CN¹²⁺ at a bond length of 0.3: a lower bound from the local energy of a combination of Slater functions

An electron moves around these fixed nuclei, with positions (x, y, z) in bohr:
  1: charge 7 at (0, 0, −0.116)
  2: charge 6 at (0, 0, 0.184)
E is the ground-state energy. In atomic units, without the constant repulsion between the nuclei, H = −∇²/2 + V, where V is the sum over the nuclei of −(charge)/(distance from the nucleus). Write Δ for ∇².
A variational calculation with many Gaussians gives E ≈ −47.453 (computed). The task is to prove a lower bound without a basis set.

Terms that are alike share a coefficient, and are written as sums:
  Σ is over all the nuclei
  Σ_A is over nucleus 1
  Σ_B is over nucleus 2
  Σ_K is over the pair (1, 2), 0.30 apart
Inside a sum, a is the electron's distance from the first nucleus and b from the second. So |∇a| = 1 and Δa = 2/a, and c = ∇a·∇b is the cosine of the angle between the directions to the two nuclei. Also r² = x² + y² + z².

For a positive function P, which may have cusps but no kink across a surface, the local energy of φ = P is
  W = Hφ/φ = V − ΔP/(2P).
For any state ψ, integration by parts gives ⟨ψ|H − W|ψ⟩ = ∫|∇ψ − ψ∇φ/φ|²/2 ≥ 0, so E ≥ inf W (Barta's inequality). If P is a linear combination of fixed functions, W ≥ a given bound is one linear constraint on the coefficients for each point, so the best bound comes from linear programs, and needs no integrals. Only a few constraints are active. Adding a multiple of f to P changes W at the rate ((V − W)f − Δf/2)/P. The sum of these rates, weighted by the active constraints' Lagrange multipliers, is the rate at which the best bound starts to change, so it gives the coefficient's sign. The exception is an f that outgrows P far away, as a negative coefficient would then make P negative. Limits are for ε → 0⁺. Where W diverges, the constraint is that its leading coefficient is not negative, and the rates are those of that coefficient. The rates use the printed coefficients. Multipliers and optimized values are only computed. The multipliers add up to 1, apart from those where W diverges, and negligible ones are left out. “Proved” means that P > 0 and W ≥ the bound were verified for all configurations by interval arithmetic on boxes, with 1/r as a coordinate far away, and with each pole bounded through its coefficient. Proved bounds are rounded down, and the gaps and their percentages come from the bounds and E as printed.

Far away, W tends to −k²/2 if P falls off as exp(−kr), so the bound can only approach E if k ≤ √(−2E) ≈ 9.74. Start with equal orbitals on all the nuclei, P = Σ(exp(−8.4a)). At a nucleus, W has a pole with coefficient 8.4/P minus the charge. For one nucleus of each kind:
  nucleus 1: P ≈ 1.080, coefficient 0.778
  nucleus 2: P ≈ 1.080, coefficient 1.778
No pole is negative, and E ≥ −66.3 is proved, which leaves a gap of 19 to the computed E. W is lowest at (0, 0, 0.02), 0.14 from nucleus 1, which is constraint (1).

Each new term comes from a scan of simple ones, with exponents and constants sized from the variational calculation. Every candidate in turn is added, with all the coefficients roughly optimized, and is set aside if that fails or makes them very large. One of the rest is picked by how close its bound comes to the computed E, with a penalty for a long formula. The other candidates shown are sampled afterwards, favouring those that gain, but leaving out any that beat it or nearly tie. Pairs of the candidates shown are tried too, though some may be skipped. A pair is kept only if it looks clearly better than those tried that include the term picked and have no tiny coefficient. The search also tries dropping a term that it added earlier. These tries are reported only when they are adopted.

Round 1. About 60 candidates are tried for a term βf, including these:
  f = Σ_K((a² − b²) exp(−15a)), Δf = Σ_K((−90a + 30b²/a + 225a² − 225b² + 60bc) exp(−15a)).
  f = Σ_A(a exp(−30a)), Δf = Σ_A((2/a − 120 + 900a) exp(−30a)).
  f = exp(−15√(0.03 + r²)), Δf = (225r²/(0.03 + r²) + 15r²/((0.03 + r²)√(0.03 + r²)) − 45/√(0.03 + r²)) exp(−15√(0.03 + r²)).
  f = Σ_K(exp(−4.2a − 8.4b)), Δf = Σ_K((−8.4/a − 16.8/b + 17.64(5 + 4c)) exp(−4.2a − 8.4b)).
With all the coefficients optimized again:
  f | rate at (1) | best β | bound
  Σ_K((a² − b²) exp(−15a)) | 2.1 | 1.2 | −64.0
  Σ_A(a exp(−30a)) | −0.34 | −3.4 | −65.0
  exp(−15√(0.03 + r²)) | 13 | 1.6 | −53.5
  Σ_K(exp(−4.2a − 8.4b)) | 13 | 2.4 | −55.2
Keep exp(−15√(0.03 + r²)), so that P = Σ(exp(−8.4a)) + β exp(−15√(0.03 + r²)).
With β = 1.6, E ≥ −53.6 is proved, which leaves a gap of 6.1.
At the optimum, the active constraints are:
  (1) (0, 0, −0.067), 0.049 from nucleus 1: multiplier 0.6
  (2) (0.16, 0, 0.05), 0.21 from nucleus 2: multiplier 0.4

Round 2. About 60 candidates are tried for a term γf, including these:
  f = Σ_B(exp(−15a)), Δf = Σ_B((225 − 30/a) exp(−15a)).
  f = Σ_A(a² exp(−8.4a)), Δf = Σ_A((6 − 50.4a + 70.56a²) exp(−8.4a)). It outgrows P far away, so γ ≥ 0.
  f = Σ_K(exp(−4.2a − 4.2b)), Δf = Σ_K((−8.4/a − 8.4/b + 35.28(1 + c)) exp(−4.2a − 4.2b)).
  f = Σ_K(exp(−8.4a − 4.2b)), Δf = Σ_K((−16.8/a − 8.4/b + 17.64(5 + 4c)) exp(−8.4a − 4.2b)).
  f = Σ_K(exp(−1.68a − 6.72b)), Δf = Σ_K((−3.36/a − 13.44/b + 2.8224(17 + 8c)) exp(−1.68a − 6.72b)).
  f = Σ_K((b − a) exp(−8.4b)), Δf = Σ_K((−2/a + 2/b − 16.8(b − a)/b + 16.8(c − 1) + 70.56(b − a)) exp(−8.4b)).
  f = Σ_K(b exp(−8.4a)), Δf = Σ_K((2/b − 16.8b/a + 70.56b − 16.8c) exp(−8.4a)). It outgrows P far away, so γ ≥ 0.
With all the coefficients optimized again:
  f | rates at (1), (2) | weighted sum | best γ | bound
  Σ_B(exp(−15a)) | −4.4, −5.6 | −4.9 | −0.19 | −52.6
  Σ_A(a² exp(−8.4a)) | −1.6, 0.25 | −0.86 | no gain (meaning under about 1% of what is left to gain)
  Σ_K(exp(−4.2a − 4.2b)) | −3.5, 6.0 | 0.3 | no gain
  Σ_K(exp(−8.4a − 4.2b)) | 17, 0.72 | 10 | 0.10 | −53.1
  Σ_K(exp(−1.68a − 6.72b)) | −13, 4.2 | −6.1 | −0.049 | −53.4
  Σ_K((b − a) exp(−8.4b)) | 1.4, 3.5 | 2.2 | 1.0 | −51.7
  Σ_K(b exp(−8.4a)) | −5.0, −2.1 | −3.8 | no gain
Some of their pairs, including the one that looked best, as γf + δg:
  f | g | best γ, δ | bound
  Σ_B(exp(−15a)) | Σ_K(exp(−8.4a − 4.2b)) | −0.18, 0.067 | −52.3
  Σ_B(exp(−15a)) | Σ_K(exp(−4.2a − 4.2b)) | −0.19, 0.017 | −52.6
  Σ_K(exp(−8.4a − 4.2b)) | Σ_K((b − a) exp(−8.4b)) | 0.076, 1.0 | −50.7
  Σ_K(exp(−4.2a − 4.2b)) | Σ_K(exp(−8.4a − 4.2b)) | 0.95, 0.73 | −50.2
Keep Σ_K(exp(−4.2a − 4.2b)) and Σ_K(exp(−8.4a − 4.2b)), so that P = Σ(exp(−8.4a)) + β exp(−15√(0.03 + r²)) + γ Σ_K(exp(−4.2a − 4.2b)) + δ Σ_K(exp(−8.4a − 4.2b)).
With δ = 0.7, γ = 0.9 and β = 0.9, E ≥ −50.3 is proved, which leaves a gap of 2.8.
At the optimum, the active constraints are:
  (1) (0.176, 0, −0.036), 0.19 from nucleus 1: multiplier 0.51
  (2) (0.093, 0, −0.128), 0.094 from nucleus 1: multiplier 0.49

Round 3. About 55 candidates are tried for a term ηf, including these:
  f = Σ_A(exp(−8.4a)), Δf = Σ_A((70.56 − 16.8/a) exp(−8.4a)).
  f = Σ_A(a exp(−30a)).
  f = Σ_A(a exp(−15a)), Δf = Σ_A((2/a − 60 + 225a) exp(−15a)).
  f = Σ_B(exp(−8.4a)/(0.5 + a)), Δf = Σ_B((−16.8/(a(0.5 + a)) + 70.56/(0.5 + a) − 2/(a(0.5 + a)²) + 16.8/(0.5 + a)² + 2/(0.5 + a)³) exp(−8.4a)).
With all the coefficients optimized again:
  f | rates at (1), (2) | weighted sum | best η | bound
  Σ_A(exp(−8.4a)) | 0.36, 6.6 | 3.4 | 0.77 | −48.85
  Σ_A(a exp(−30a)) | −0.213, 0.239 | 0.0085 | no gain
  Σ_A(a exp(−15a)) | 0.19, 1.5 | 0.83 | 0.058 | −50.16
  Σ_B(exp(−8.4a)/(0.5 + a)) | −5.2, −6.1 | −5.6 | −0.15 | −49.35
Keep Σ_A(exp(−8.4a)), so that P = Σ(exp(−8.4a)) + β exp(−15√(0.03 + r²)) + γ Σ_K(exp(−4.2a − 4.2b)) + δ Σ_K(exp(−8.4a − 4.2b)) + η Σ_A(exp(−8.4a)).
With η = 0.77, δ = 1, γ = 2.44 and β = −0.4, E ≥ −48.88 is proved, which leaves a gap of 1.4.
At the optimum, the active constraints are:
  (1) (0.12, 0, −0.08), 0.13 from nucleus 1: multiplier 0.58
  (2) (0.09, 0, 0.15), 0.096 from nucleus 2: multiplier 0.35
  (3) (0, 0, −0.18), 0.064 from nucleus 1: multiplier 0.07

Round 4. So far k = 8.4. Try other values in P = Σ(exp(−ka)) + β exp(−15√(0.03 + r²)) + γ Σ_K(exp(−0.5ka − 0.5kb)) + δ Σ_K(exp(−ka − 0.5kb)) + η Σ_A(exp(−ka)), optimizing the coefficients for each:
  k = 7: −51.37
  k = 7.7: −50.59
  k = 8.4: −48.85
  k = 9.1: −48.56
  k = 9.7: −50.35
Keep k = 9.1, so that P = Σ(exp(−9.1a)) + β exp(−15√(0.03 + r²)) + γ Σ_K(exp(−4.55a − 4.55b)) + δ Σ_K(exp(−9.1a − 4.55b)) + η Σ_A(exp(−9.1a)).
With η = 1.2, δ = −1, γ = 4 and β = 0.9, E ≥ −48.6 is proved, which leaves a gap of 1.1.
At the optimum, the active constraints are:
  (1) (0.1, 0, −0.08), 0.11 from nucleus 1: multiplier 0.521
  (2) (0.15, 0, 0.21), 0.15 from nucleus 2: multiplier 0.47
  (3) (0, 0, −0.06), 0.056 from nucleus 1: multiplier 0.009

Round 5. About 55 candidates are tried for a term ζf, including these:
  f = Σ_A(exp(−15a)), Δf = Σ_A((225 − 30/a) exp(−15a)).
  f = Σ_K((b − a) exp(−9.1b)), Δf = Σ_K((−2/a + 2/b − 18.2(b − a)/b + 18.2(c − 1) + 82.81(b − a)) exp(−9.1b)).
  f = Σ_K((a² − b²) exp(−15a)).
  f = Σ_K((a + b)² exp(−4.55a − 4.55b)), Δf = Σ_K((4(a + b)/a − 9.1(a + b)²/a + 4(a + b)/b − 9.1(a + b)²/b + 4(1 + c) − 36.4(1 + c)(a + b) + 41.405(1 + c)(a + b)²) exp(−4.55a − 4.55b)). It outgrows P far away, so ζ ≥ 0.
  f = z exp(−9.1√(0.03 + r²))/(0.03 + r²), Δf = (−45.5z/((0.03 + r²)√(0.03 + r²)) − 10z/(0.03 + r²)² + 82.81r²z/(0.03 + r²)² + 45.5r²z/((0.03 + r²)²√(0.03 + r²)) + 8r²z/(0.03 + r²)³) exp(−9.1√(0.03 + r²)).
  f = r² exp(−9.1√(0.03 + r²)), Δf = (6 + 82.81r⁴/(0.03 + r²) + 9.1r⁴/((0.03 + r²)√(0.03 + r²)) − 63.7r²/√(0.03 + r²)) exp(−9.1√(0.03 + r²)). It outgrows P far away, so ζ ≥ 0.
With all the coefficients optimized again:
  f | rates at (1), (2), (3) | weighted sum | best ζ | bound
  Σ_A(exp(−15a)) | −1.3, −0.52, 10 | −0.83 | −0.17 | −48.39
  Σ_K((b − a) exp(−9.1b)) | 0.32, −0.52, 0.57 | −0.073 | no gain
  Σ_K((a² − b²) exp(−15a)) | 0.50, −0.0025, 1.1 | 0.27 | 1.3 | −48.22
  Σ_K((a + b)² exp(−4.55a − 4.55b)) | −0.56, 0.25, −1.5 | −0.19 | no gain
  z exp(−9.1√(0.03 + r²))/(0.03 + r²) | −15, 1.3, −21 | −7.4 | −0.074 | −48.12
  r² exp(−9.1√(0.03 + r²)) | −0.14, 0.046, −0.23 | −0.053 | no gain
Keep z exp(−9.1√(0.03 + r²))/(0.03 + r²), so that P = Σ(exp(−9.1a)) + β exp(−15√(0.03 + r²)) + γ Σ_K(exp(−4.55a − 4.55b)) + δ Σ_K(exp(−9.1a − 4.55b)) + η Σ_A(exp(−9.1a)) + ζz exp(−9.1√(0.03 + r²))/(0.03 + r²).
With ζ = −0.07, η = 1.07, δ = −1, γ = 4.3 and β = 0.05, E ≥ −48.13 is proved, which leaves a gap of 0.68.
At the optimum, the active constraints are:
  (1) (0.15, 0, 0.22), 0.15 from nucleus 2: multiplier 0.42
  (2) (0.082, 0, −0.106), 0.083 from nucleus 1: multiplier 0.33
  (3) (0.12, 0, 0.06), 0.17 from nucleus 2: multiplier 0.25

Round 6. The term exp(−15√(0.03 + r²)) now adds little, as the others alone can reach −48.12.
Drop it, so that P = Σ(exp(−9.1a)) + γ Σ_K(exp(−4.55a − 4.55b)) + δ Σ_K(exp(−9.1a − 4.55b)) + η Σ_A(exp(−9.1a)) + ζz exp(−9.1√(0.03 + r²))/(0.03 + r²).
With ζ = −0.08, η = 1.04, δ = −0.94 and γ = 4.36, E ≥ −48.13 is proved, which leaves a gap of 0.68.
At the optimum, the active constraints are:
  (1) (0.14, 0, 0.23), 0.15 from nucleus 2: multiplier 0.4
  (2) (0.09, 0, −0.11), 0.090 from nucleus 1: multiplier 0.35
  (3) (0.11, 0, 0.05), 0.17 from nucleus 2: multiplier 0.25

Round 7. About 50 candidates are tried for a term βf, including these:
  f = Σ_B(exp(−15a)).
  f = Σ_K(exp(−9.1b)/(0.2 + a)), Δf = Σ_K((−18.2/(b(0.2 + a)) + 82.81/(0.2 + a) − 2/(a(0.2 + a)²) + 18.2c/(0.2 + a)² + 2/(0.2 + a)³) exp(−9.1b)).
  f = exp(−9.1√(0.1 + r²)), Δf = (82.81r²/(0.1 + r²) + 9.1r²/((0.1 + r²)√(0.1 + r²)) − 27.3/√(0.1 + r²)) exp(−9.1√(0.1 + r²)).
  f = Σ_K((a + b) exp(−4.55a − 4.55b)), Δf = Σ_K((2/a − 9.1(a + b)/a + 2/b − 9.1(a + b)/b − 18.2(1 + c) + 41.405(1 + c)(a + b)) exp(−4.55a − 4.55b)). It outgrows P far away, so β ≥ 0.
  f = Σ_K(ab exp(−7.5a − 7.5b)), Δf = Σ_K((2a/b + 2b/a − 15a(2 + c) − 15b(2 + c) + 2c + 112.5ab(1 + c)) exp(−7.5a − 7.5b)).
  f = Σ_B(a² exp(−15a)), Δf = Σ_B((6 − 90a + 225a²) exp(−15a)).
  f = Σ_K((a − b)² exp(−4.55a − 4.55b)), Δf = Σ_K((4(a − b)/a − 9.1(a − b)²/a − 4(a − b)/b − 9.1(a − b)²/b + 4(1 − c) + 41.405(1 + c)(a − b)²) exp(−4.55a − 4.55b)).
With all the coefficients optimized again:
  f | rates at (1), (2), (3) | weighted sum | best β | bound
  Σ_B(exp(−15a)) | −3.4, −0.70, −2.8 | −2.3 | −0.078 | −47.98
  Σ_K(exp(−9.1b)/(0.2 + a)) | 0.24, −5.5, 1.0 | −1.6 | −0.10 | −48.02
  exp(−9.1√(0.1 + r²)) | −0.016, −0.50, 0.43 | −0.074 | −0.41 | −48.09
  Σ_K((a + b) exp(−4.55a − 4.55b)) | 0.563, −0.701, 0.0612 | −0.0049 | no gain
  Σ_K(ab exp(−7.5a − 7.5b)) | 0.029, −0.018, 0.045 | 0.017 | 26 | −47.85
  Σ_B(a² exp(−15a)) | 0.15, −0.028, 0.045 | 0.061 | 2.7 | −48.03
  Σ_K((a − b)² exp(−4.55a − 4.55b)) | 0.13, 0.15, −0.37 | 0.012 | 2.4 | −48.10
Keep Σ_K(ab exp(−7.5a − 7.5b)), so that P = Σ(exp(−9.1a)) + γ Σ_K(exp(−4.55a − 4.55b)) + δ Σ_K(exp(−9.1a − 4.55b)) + η Σ_A(exp(−9.1a)) + ζz exp(−9.1√(0.03 + r²))/(0.03 + r²) + β Σ_K(ab exp(−7.5a − 7.5b)).
With β = 26, ζ = −0.06, η = 1, δ = −0.3 and γ = 3.5, E ≥ −47.87 is proved, which leaves a gap of 0.42.

In all, P = Σ(exp(−9.1a)) + 3.5 Σ_K(exp(−4.55a − 4.55b)) − 0.3 Σ_K(exp(−9.1a − 4.55b)) + Σ_A(exp(−9.1a)) − 0.06z exp(−9.1√(0.03 + r²))/(0.03 + r²) + 26 Σ_K(ab exp(−7.5a − 7.5b))
gives E ≥ −47.87. The gap is 0.88% of the binding energy, −E.